Bounds on the lowest ²Σu⁺ and ⁴Σu⁺ levels of He₂H₂³⁺ (line with spacings R, 2R/3 and R, R = 1.5 bohr)

Three electrons move in the continuum around fixed nuclei: He(1), H(1), H(2) and He(2) lie on a line in that order, with spacings R, 2R/3 and R, where R = 1.5. In atomic units Ĥ = h₁ + h₂ + h₃ + 1/r₁₂ + 1/r₁₃ + 1/r₂₃, with h = −∇²/2 − 2/r_He(1) − 1/r_H(1) − 1/r_H(2) − 2/r_He(2). Energies omit the nuclear repulsion, 1/1 + 2·2/1.5 + 2·2/2.5 + 4/4 ≈ 6.267. The point group is D∞h, of whose rotations about the z axis only multiples of 45° are used to sort the states. In each of the sectors ²Σu⁺ (transforming like z) and ⁴Σu⁺, the levels are E₀ ≤ E₁ ≤ …, with each multiplet counted once. Enclose E₀.

Bounds are rounded outwards (lower ones and ρ down, upper ones up). Percentage gaps come from the printed numbers.

The simplest bound unites the centres. With the hydrogen-like g_A = −∇²/2 − 6/r_A, h = (1/3)g_He(1) + (1/6)g_H(1) + (1/6)g_H(2) + (1/3)g_He(2), so dropping the repulsion and filling each g's shells gives at least −40.5 for doublets (1s² 2s) and −27 for quartets (1s 2s 2p). The states of h below −1.11 are counted by the eigenvalues above 1 of its Birman–Schwinger kernel. Expanding that in 1540 Sturmians, with a bound on the rest, shows that eigenvalue number 18 is at most 0.967, so there are only 17: 4×σg + 3×σu + 3×πu + πg + δg. Gaussian orbitals |i⟩ approximate those, and 2×σu + πg + 2×σg + πu more allow for correlation. Bounds on their residuals prove h ≥ Σ eᵢ|i⟩⟨i| − 1.11(1 − P), where P projects on all 25. These are the main ones used below, with their radius about the centre of charge, their mean inverse distance from each kind of centre (which shows where they sit) and their e:

orbital | √⟨r²⟩ | ⟨1/r_He(1)⟩ | ⟨1/r_H(1)⟩ | e
1σg | 1.68 | 0.88 | 0.87 | −3.790
1σu | 2.00 | 1.11 | 0.61 | −3.623
2σg | 1.67 | 0.83 | 1.00 | −3.061
1πu | 1.97 | 0.45 | 0.62 | −2.093
2σu | 1.9 | 0.66 | 0.87 | −1.972
1πg | 2.5 | 0.48 | 0.47 | −1.725
3σg | 2.7 | 0.39 | 0.50 | −1.694
1δg | 2.9 | 0.34 | 0.41 | −1.348
4σg | 3.6 | 0.41 | 0.40 | −1.345

Without repulsion a configuration has its bare energy, the sum of its e. Bazley's projection restores part of the repulsion: by Cauchy–Schwarz, 1/r₁₂ is at least the operator that is (Q r₁₂ Q)⁻¹ on a set Q of orbital pairs and 0 elsewhere. One use of it is to split Ĥ into pairs, as half the sum of hᵢ + hⱼ + 2/rᵢⱼ. Each term is then above −6.783 (³Σu⁺) as a triplet and −6.792 (¹Σg⁺) as a singlet. That gives (3/4)(−6.783 − 6.792) ≥ −10.182 for doublets, which have on average 3/2 pairs of each kind, and (3/2)(−6.783) ≥ −10.175 for quartets, whose three pairs are all triplets. With the three projected repulsions kept together, a state with an electron outside P is only known to lie above the other two electrons' bound plus that electron's −1.11. That is a ceiling on the bounds, at −7.117 − 1.11 = −8.227 for doublets and −7.087 − 1.11 = −8.197 for quartets. With all pairs in Q, the sectors with the lowest bounds are:

sector | lowest configuration | bare | configurations | E₀ ≥
²Σu⁺ | (1σg)² 1σu | −3.790 − 3.790 − 3.623 = −11.203 | 437 | −9.684
²Σg⁺ | 1σg (1σu)² | −3.790 − 3.623 − 3.623 = −11.036 | 446 | −9.510
²Πu | (1σg)² 1πu | −3.790 − 3.790 − 2.093 = −9.673 | 552 | −8.352
²Πg | 1σg 1σu 1πu | −3.790 − 3.623 − 2.093 = −9.506 | 534 | −8.298
²Δg | (1σg)² 1δg | −3.790 − 3.790 − 1.348 = −8.928 | 302 | ceiling
⁴Σu⁺ | 1σg 1σu 2σg | −3.790 − 3.623 − 3.061 = −10.474 | 176 | −9.218
⁴Πg | 1σg 1σu 1πu | −3.790 − 3.623 − 2.093 = −9.506 | 250 | −8.339
⁴Σg⁺ | 1σg 1σu 2σu | −3.790 − 3.623 − 1.972 = −9.385 | 169 | ceiling
⁴Πu | 1σg 1σu 1πg | −3.790 − 3.623 − 1.725 = −9.138 | 242 | ceiling
⁴Δu | 1σg 1σu 1δg | −3.790 − 3.623 − 1.348 = −8.761 | 129 | ceiling

The next bare energies in ²Σu⁺ are 1σg 1σu 2σg at −10.474, 1σu (2σg)² at −9.745 and (1σg)² 2σu at −9.552. The next bare energies in ⁴Σu⁺ are 1σg 1σu 3σg at −9.107, 1σg 2σg 2σu at −8.823 and 1σg 1σu 4σg at −8.758. With Q limited to pairs of the lowest orbitals (31 s in all), the ceiling and the first two levels' bounds are:

orbitals | ²Σu⁺ ceiling | E₀ ≥ | E₁ ≥ | ⁴Σu⁺ ceiling | E₀ ≥ | E₁ ≥
2 | −8.244 | −10.167 | −9.794 | −8.215 | −10.167 | −8.825
3 | −8.235 | −9.751 | −9.098 | −8.202 | −9.307 | −8.787
5 | −8.234 | −9.748 | −9.097 | −8.202 | −9.307 | −8.787
8 | −8.233 | −9.732 | −8.945 | −8.199 | −9.249 | −8.784
12 | −8.231 | −9.719 | −8.932 | −8.198 | −9.246 | −8.434
17 | −8.230 | −9.714 | −8.923 | −8.198 | −9.239 | ceiling
21 | −8.228 | −9.701 | −8.906 | −8.197 | −9.230 | ceiling
25 | −8.227 | −9.684 | −8.878 | −8.197 | −9.218 | ceiling

For a normalized ψ of K symmetrized correlated Gaussians, λ = ⟨Ĥ⟩ is an upper bound and r = (Ĥ − λ)ψ is the residual. If λ < ρ ≤ E₁, then (Ĥ − E₀)(Ĥ − ρ) ≥ 0, which gives Temple's E₀ ≥ λ − ‖r‖²/(ρ − λ). Even with half its kinetic energy, h is certified to stay above −6.9. So with T the electrons' kinetic energy and any s > 0, Ĥ + c ≥ (T + s)/2 for c = 20.7 + s/2. Dividing the product by Ĥ + c discounts the residual's short wavelengths, and gives the weighted bound E₀ ≥ λ − μ(ρ + c)/(ρ − λ) for a certified μ ≥ 2⟨r|(T + s)⁻¹|r⟩. Both norms are rounded up far enough to cover the rounding of λ.

²Σu⁺ has ρ = −8.878, s = 5 and c = 23.2:

K | λ | ‖r‖² | μ | Temple's bound | weighted bound | seconds
2 | −9.189 | 9.93 | 0.463 | −41.2 | −30.511 | 0.2
4 | −9.425 | 9.31 | 0.270 | −26.5 | −16.495 | 0.5
8 | −9.531 | 7.28 | 0.141 | −20.7 | −12.624 | 1
16 | −9.592 | 5.29 | 0.0609 | −17.01 | −10.814 | 2.4
32 | −9.619 | 3.28 | 0.0229 | −14.05 | −10.062 | 7.3
64 | −9.628 | 2.09 | 0.00753 | −12.42 | −9.772 | 24
128 | −9.6311 | 1.01 | 0.00161 | −10.98 | −9.6618 | 87

In the last row ρ − λ = 0.7531, so the weighted bound subtracts 0.00161·14.322/0.7531 ≤ 0.0307.

⁴Σu⁺ has ρ = −8.197, s = 5 and c = 23.2:

K | λ | ‖r‖² | μ | Temple's bound | weighted bound | seconds
2 | −8.993 | 10.2 | 0.270 | −21.9 | −14.082 | 0.2
4 | −9.114 | 6.63 | 0.111 | −16.35 | −10.931 | 0.5
8 | −9.160 | 5.19 | 0.0563 | −14.55 | −10.038 | 1.1
16 | −9.186 | 3.52 | 0.0207 | −12.75 | −9.501 | 2.7
32 | −9.1955 | 1.89 | 0.00634 | −11.09 | −9.2908 | 7.1
64 | −9.1978 | 0.943 | 0.00142 | −10.141 | −9.2191 | 27
128 | −9.19844 | 0.489 | 0.000282 | −9.687 | −9.20267 | 91

In the last row ρ − λ = 1.00144, so the weighted bound subtracts 0.000282·15.003/1.00144 ≤ 0.00423.

Here are the lower bounds together. In brackets is each one's gap to the best upper bound, relative to the ionization energy (the ion's ground energy, from a separate trial function, less this level's upper bound: −7.112 + 9.631 = 2.519 for ²Σu⁺) and the mean electron repulsion (1.247 for ⁴Σu⁺).

method | ²Σu⁺ | ⁴Σu⁺
united centres | −40.5 (1225%) | −27 (1428%)
bare | −11.203 (62%) | −10.474 (102%)
pairs | −10.182 (22%) | −10.175 (78%)
Bazley, 25 orbitals | −9.684 (2.1%) | −9.218 (1.6%)
Temple | −10.98 (54%) | −9.687 (39%)
weighted | −9.6618 (1.2%) | −9.20267 (0.34%)
E₀ ∈ | [−9.6618, −9.6311] | [−9.20267, −9.19844]

⁴Σu⁺ − ²Σu⁺ is in [0.42843, 0.46336], and the first row whose bound on ⁴Σu⁺ proves that order is "Bazley, 25 orbitals". Adding at least 6.266 for the centres puts ²Σu⁺ above −3.396, at least 1.451 above separated ground-state He + He⁺ + H⁺ + H⁺ (at most −(2 − 5/16)² − 2 ≤ −4.847, by a screened 1s² trial function). Adding at least 6.266 for the centres puts ⁴Σu⁺ above −2.937, at least 1.563 above separated ground-state He⁺ + He⁺ + H + H⁺ (−2 − 2 − 1/2 = −4.5). The lowest doublet is ²Σu⁺, as the same methods give ²Σg⁺ ≥ −9.510, ²Πu ≥ −8.352, ²Πg ≥ −8.298 and at least −8.227 in every other sector. The lowest quartet is ⁴Σu⁺, as the same methods give ⁴Πg ≥ −8.339 and at least −8.197 in every other sector. The last trial functions have these means, which are not bounds (Σ runs over the electrons or their pairs, and equivalent centres are averaged):

state | kinetic energy | r₁₂ | Σ1/rᵢⱼ | Σ1/r_He(1) | Σ1/r_H(1)
²Σu⁺ | 4.692 | 2.76 | 1.442 | 2.805 | 2.273
⁴Σu⁺ | 5.562 | 2.85 | 1.247 | 2.807 | 2.390